Saturation field of competing exchange on the J₁–J₂ pyrochlore lattice, J = (−2, 1)

Spins 1/2 sit on the infinite J₁–J₂ pyrochlore lattice. Its 3D cell has four sites (A1 to A4), and A2(0,0,1) is A2 shifted by (0,0,1) cells. Each cell's 36 bonds form two symmetry classes:
class 1, J₁ = −2: A1–A2, A1–A2(0,0,1), A1–A3, A1–A3(1,0,0), A1–A4, A1–A4(0,1,0), A2–A3(1,0,0), A2–A3(0,0,−1), A2–A4(0,1,0), A2–A4(0,0,−1), A3–A4, A3–A4(−1,1,0) (first neighbours, making a connected net)
class 2, J₂ = 1: A1–A2(−1,0,0), A1–A2(0,−1,0), A1–A2(1,0,1), A1–A2(0,1,1), A1–A3(0,1,0), A1–A3(0,0,−1), A1–A3(1,−1,0), A1–A3(1,0,1), A1–A4(1,0,0), A1–A4(0,0,−1), A1–A4(−1,1,0), A1–A4(0,1,1), A2–A3, A2–A3(0,1,0), A2–A3(1,0,−1), A2–A3(1,−1,−1), A2–A4, A2–A4(1,0,0), A2–A4(0,1,−1), A2–A4(−1,1,−1), A3–A4(−1,0,0), A3–A4(0,1,0), A3–A4(−1,0,−1), A3–A4(0,1,1) (second neighbours, making a connected net)
H = Σ J Sᵢ·Sⱼ − h Σ Sᶻᵢ counts each bond once, with ħ = 1. Bound h*, the least h at which the fully polarized state is a ground state.

Bounds, including the single magnon's threshold, are rounded outwards (lower ones down, upper ones up). Gaps and percentages come from the printed bounds, but the figure after “at least” is the exact difference, rounded down.

Let p₁, p₂ average the singlet projector Π = 1/4 − S·S by class, and n average ν = 1/2 − Sᶻ. A cell's energy exceeds the polarized state's by 24p₁ − 24p₂ + 4hn. Since 0 ≤ Πᵢⱼ ≤ νᵢ + νⱼ, and the antiferromagnetic couplings sum to 12 at A1, h* ≤ 12.

Give a magnon, or one flipped spin, the amplitudes u = 1, 0, 1, 0 on A1, A2, A3, A4, changing sign with each step along the second or third axis. A bond's Π is then (Δu)²/2, and by class Σ(Δu)² is 8 × 1² = 8 and 16 × 1² + 4 × 2² = 32. So h* ≥ (−2 × 8 + 32)/(2 × 2) = 4.

Each of these optimized states lies below the polarized one for h under its entry, by interval arithmetic.
state | h* ≥
one magnon, with Bloch phases (0°, 132°, 132°) per cell | 4.303
two magnons over 3000 nearby relative positions, with Bloch phases (0°, 0°, 0°) per cell | 4.412
one 16-site cluster joined by four 4-site gates, repeated by (1,1,1) (1,0,2) (1,−1,−1), with n = 0.09 | 4.005
A search for compact bound states of three or four magnons found none that beats one magnon.

Spread the coefficients of 24p₁ − 24p₂ + 4hn over a cluster to make an operator W, perhaps with added terms whose weights cancel over equivalent places. If W ≥ 0, then summing its symmetry copies shows that no state lies below the polarized one, so h* ≤ h. Here are six of 50 clusters tried with tuned weights, each the best trade-off of bound and simplicity in its size range, except V, picked as a weaker contrast:
I, a triangle with two of its 33 neighbours: A1, A2, A4, A2(0,−1,0), A4(0,0,−1)
II, a triangle with four of its 33 neighbours: A1, A2, A4, A2(0,−1,0), A4(0,0,−1), A3(0,0,−1), A3(1,−1,0)
III, a triangle with six of its 33 neighbours: A1, A2, A4, A3, A3(1,0,0), A2(0,0,1), A4(0,1,0), A2(0,−1,0), A4(0,0,−1)
IV, a square with eight of its 42 neighbours: A1, A2, A1(−1,0,−1), A2(−1,0,0), A3, A3(0,0,−1), A3(0,1,0), A3(0,−1,−1), A4, A4(0,0,−1), A4(−1,1,0), A4(−1,1,−1)
V, a class-1 triangle with nine of its 31 neighbours: A1, A2, A4(0,1,0), A3, A3(0,1,0), A3(0,0,−1), A2(−1,0,0), A1(−1,1,0), A1(−1,0,−1), A2(−1,1,0), A4(−1,1,0), A4(−1,1,−1)
VI, a class-1 bond with ten of its 26 neighbours and two further sites: A1, A2, A3(1,0,0), A4(0,1,0), A3, A4, A3(0,0,−1), A4(0,0,−1), A3(0,−1,−1), A4(−1,0,−1), A2(−1,0,0), A2(0,−1,0), A1(−1,0,−1), A1(0,−1,−1)
The table has the best h at which a search by Newton's method certified each, to 0.001, with the number of free weights in brackets.
cluster | sites | equal weights | tuned weights | added pair terms | added three-site terms | gap relative to 4.412 | seconds
I | 5 | 9.054 | 6.474 (5) | 6.368 (11) | 6.051 (24) | 37% | 0.8
II | 7 | 12.937 | 6.144 (9) | 5.975 (23) | 5.912 (60) | 34% | 3
III | 9 | 9.219 | 5.983 (16) | 5.788 (44) | not run | 31% | 4
IV | 12 | 8.145 | 5.563 (11) | 5.356 (37) | not run | 21% | 12
V | 12 | 5.855 | 5.612 (1) | 5.608 (3) | not run | 27% | 4
VI | 14 | 6.405 | 5.466 (18) | 5.285 (60) | not run | 20% | 42

At h = 5.57, number the sites of IV from 1 to 12 and share out these weights evenly:
Π, class 1, total 24: 7.93 over 1–2, 3–4; 11.17 over 1–5, 2–6, 3–6, 4–5; 4.32 over 1–9, 2–10, 3–12, 4–11; 0.58 over 5–9, 5–11, 6–10, 6–12
Π, class 2, total −24: −3.07 over 1–4, 2–3; −5.14 over 1–6, 2–5, 3–5, 4–6; −3.65 over 1–7, 2–7, 3–8, 4–8; −3.72 over 1–10, 2–9, 3–11, 4–12; −4.85 over 1–11, 2–12, 3–10, 4–9; −3.57 over 7–11, 7–12, 8–9, 8–10
ν, total 22.28: 9.84 over 1, 2, 3, 4; 1.19 over 5, 6; 4.84 over 7, 8; 6.41 over 9, 10, 11, 12
With 1 to 6 flipped spins, W's lowest levels are 0.0044, 0.0033, 0.27, 0.77, 1.6, 2.9, and no other sector of flipped spins goes below the least of them. Interval Cholesky factorization proves W ≥ 0.0033 outside the polarized state, where it vanishes, so h* ≤ 5.57. The table's 5.563 comes from a separate certificate at that h, with the weights tuned to seven decimals.

The best upper bound is the table's entry for VI with added pair terms, whose certificate isn't printed. So 4.412 ≤ h* ≤ 5.285. Cluster VI closes 88% of the distance from 12 to 4.412. The softest single magnon found would put the threshold at 4.303, which the state of two magnons proves too low by at least 0.109.